Local energies of the spin-(½, 1) Ising cross-coupled ladder with a field along x

Each cell n ∈ ℤ has spins aₙ and bₙ of lengths ½ and 1 (ħ = 1), and

H = Σₙ [−aᶻₙaᶻₙ₊₁ − bᶻₙbᶻₙ₊₁ − aᶻₙbᶻₙ + aᶻₙbᶻₙ₊₁ + bᶻₙaᶻₙ₊₁ − 0.75 (aˣₙ + bˣₙ)].

Bound the ground-state energy per cell, e, by Barta's inequality with Jastrow functions.

Bounds are rounded outwards (lower ones down, upper ones and ⟨H⟩ up), but a fraction's decimal after ≈ is rounded to the nearest. Gaps come from the printed bounds.

No off-diagonal element in the z basis is positive. The ground state is then nonnegative, so for any ψ > 0, e is an average of the local energy Hψ/ψ per cell over configurations, and at least its minimum. For spins of length s and z component m, put ψ = φ Π √binomial(2s, s + m). A step from m to m ± 1 then contributes s ∓ m in place of a square root. A pattern lists the sites in the order a₁, b₁, a₂, … and repeats. In patterns, +, 0 and − are m = 1, 0 and −1.

For φ = 1 the local energy is −1.875 on ↑+, −1.375 on ↑0, −2.875 on ↑−, −1.125 on ↑+↑0 and −1.625 on ↑+↓0, and a search of all patterns finds nothing lower than −2.875.

For φ = Πₙ u^((bᶻₙ)²), lowering aᶻₙ multiplies φ by 1; lowering bᶻₙ, by u^(−2bᶻₙ + 1) (with the values before the move).

pattern | local energy | at u = 7/3
↑+ | −1.125 − 0.75u⁻¹ | −1.4464
↑0 | −0.625 − 0.75u | −2.3750
↑− | −2.125 − 0.75u⁻¹ | −2.4464
↑+↑0 | −0.375 − 0.375(u⁻¹ + u) | −1.4107
↑+↓0 | −0.875 − 0.375(u⁻¹ + u) | −1.9107

Each piece of the local energy depends on at most four consecutive spins, so a configuration is a path through overlapping words, and the lowest is a cycle. The table shows a few, including the lowest from a search of them all, the pattern ↑−, so e ≥ −137/56 ≈ −2.4464.

For φ = Πₙ u^(2 (aᶻₙbᶻₙ + bᶻₙaᶻₙ₊₁)) v^((bᶻₙ)²), lowering aᶻₙ multiplies φ by u^(−2bᶻₙ₋₁ − 2bᶻₙ); lowering bᶻₙ, by u^(−2aᶻₙ − 2aᶻₙ₊₁) v^(−2bᶻₙ + 1).

pattern | local energy | at u = 9/11, v = 15/8
↑+ | −0.75 − 0.375u⁻⁴ − 0.75u⁻²v⁻¹ | −2.1844
↑0 | −0.625 − 0.375(u⁻²v + u²v) | −2.1460
↑− | −1.75 − 0.75u²v⁻¹ − 0.375u⁴ | −2.18582
↑+↑0 | −0.375(u⁻²v⁻¹ + u⁻²) − 0.1875(u⁻²v + u²v) | −1.6195

With words of four spins, the search finds no cycle below the pattern ↑−, so e ≥ −2.1859.

For φ = Πₙ u^(2 (aᶻₙbᶻₙ + bᶻₙaᶻₙ₊₁)) v^(2 aᶻₙaᶻₙ₊₁) w^((bᶻₙ)²) t^(bᶻₙbᶻₙ₊₁), lowering aᶻₙ multiplies φ by u^(−2bᶻₙ₋₁ − 2bᶻₙ) v^(−2aᶻₙ₋₁ − 2aᶻₙ₊₁); lowering bᶻₙ, by u^(−2aᶻₙ − 2aᶻₙ₊₁) w^(−2bᶻₙ + 1) t^(−bᶻₙ₋₁ − bᶻₙ₊₁).

pattern | local energy | at u = 4/5, v = 7/6, w = 3/2, t = 7/5
↑+ | −0.75 − 0.375u⁻⁴v⁻² − 0.75u⁻²w⁻¹t⁻² | −1.8212
↑0 | −0.25 − 0.375(u⁻²w + v⁻² + u²w) | −1.7644
↑− | −1.75 − 0.75u²w⁻¹t⁻² − 0.375u⁴v⁻² | −2.0261
↑+↑0 | −0.375(u⁻²v⁻² + u⁻²w⁻¹) − 0.1875(u⁻²wt⁻² + u²wt²) | −1.3981
↑+↓0 | −0.5 − 0.1875(u⁻²v² + wt⁻² + wt² + u²v²) − 0.375w⁻¹ | −2.0068
↑+↓0↓+ | −7/12 − 0.125(u⁻⁴v² + u⁻²wt² + u²wt⁻²) − 0.5w⁻¹t⁻¹ − 0.25u² | −2.03225

With words of five spins, the search finds no cycle below the pattern ↑+↓0↓+, so e ≥ −2.0323.

A matrix-product state of bond dimension 16 gives e ≤ −1.9347. Each row below optimizes one factor for every product of z components of its type and of even degree. Distances count places in the order above. The factors printed above were simplified, so a row of the same type can do better. A gap is the distance to −1.9347 as a fraction of |e| ≈ 1.9347.

products | factors | e ≥ | gap | some lowest patterns | ⟨H⟩ in ψ | time
one site | 1 | −2.436 | 26% | ↓+, ↓0 | −0.905 | 0.01 s
pairs, distance ≤ 1 | 3 | −2.179 | 13% | ↑+, ↓+, ↓0 | −1.039 | 0.01 s
pairs, distance ≤ 2 | 5 | −2.026 | 4.7% | ↑+, ↑−, ↓+ | −1.522 | 0.02 s
pairs, distance ≤ 3 | 7 | −1.957 | 1.2% | ↑+, ↑−, ↓+ | −1.787 | 0.03 s
pairs, distance ≤ 4 | 9 | −1.954 | 1.0% | ↑+, ↑−, ↓+ | −1.829 | 0.1 s
pairs, distance ≤ 5 | 11 | −1.952 | 0.89% | ↑+, ↑−, ↓+ | not computed | 0.9 s
degree ≤ 4, distance ≤ 2 | 9 | −2.004 | 3.6% | ↑0, ↑−, ↓+ | −1.654 | 0.07 s
degree ≤ 4, distance ≤ 3 | 19 | −1.9423 | 0.39% | ↑+, ↑0, ↑− | −1.863 | 0.2 s

So local energies and that state give −1.9423 ≤ e ≤ −1.9347. The lower bound comes from the optimized factors of the row “degree ≤ 4, distance ≤ 3”, by a separate certificate that is not printed. For comparison, locally translation-invariant density matrices on five spins give e ≥ −1.9363 (0.2 s), a gap of 0.0016, which is 4.8 times narrower than the 0.0076 of local energies. Altogether, with those density matrices, −1.9363 ≤ e ≤ −1.9347.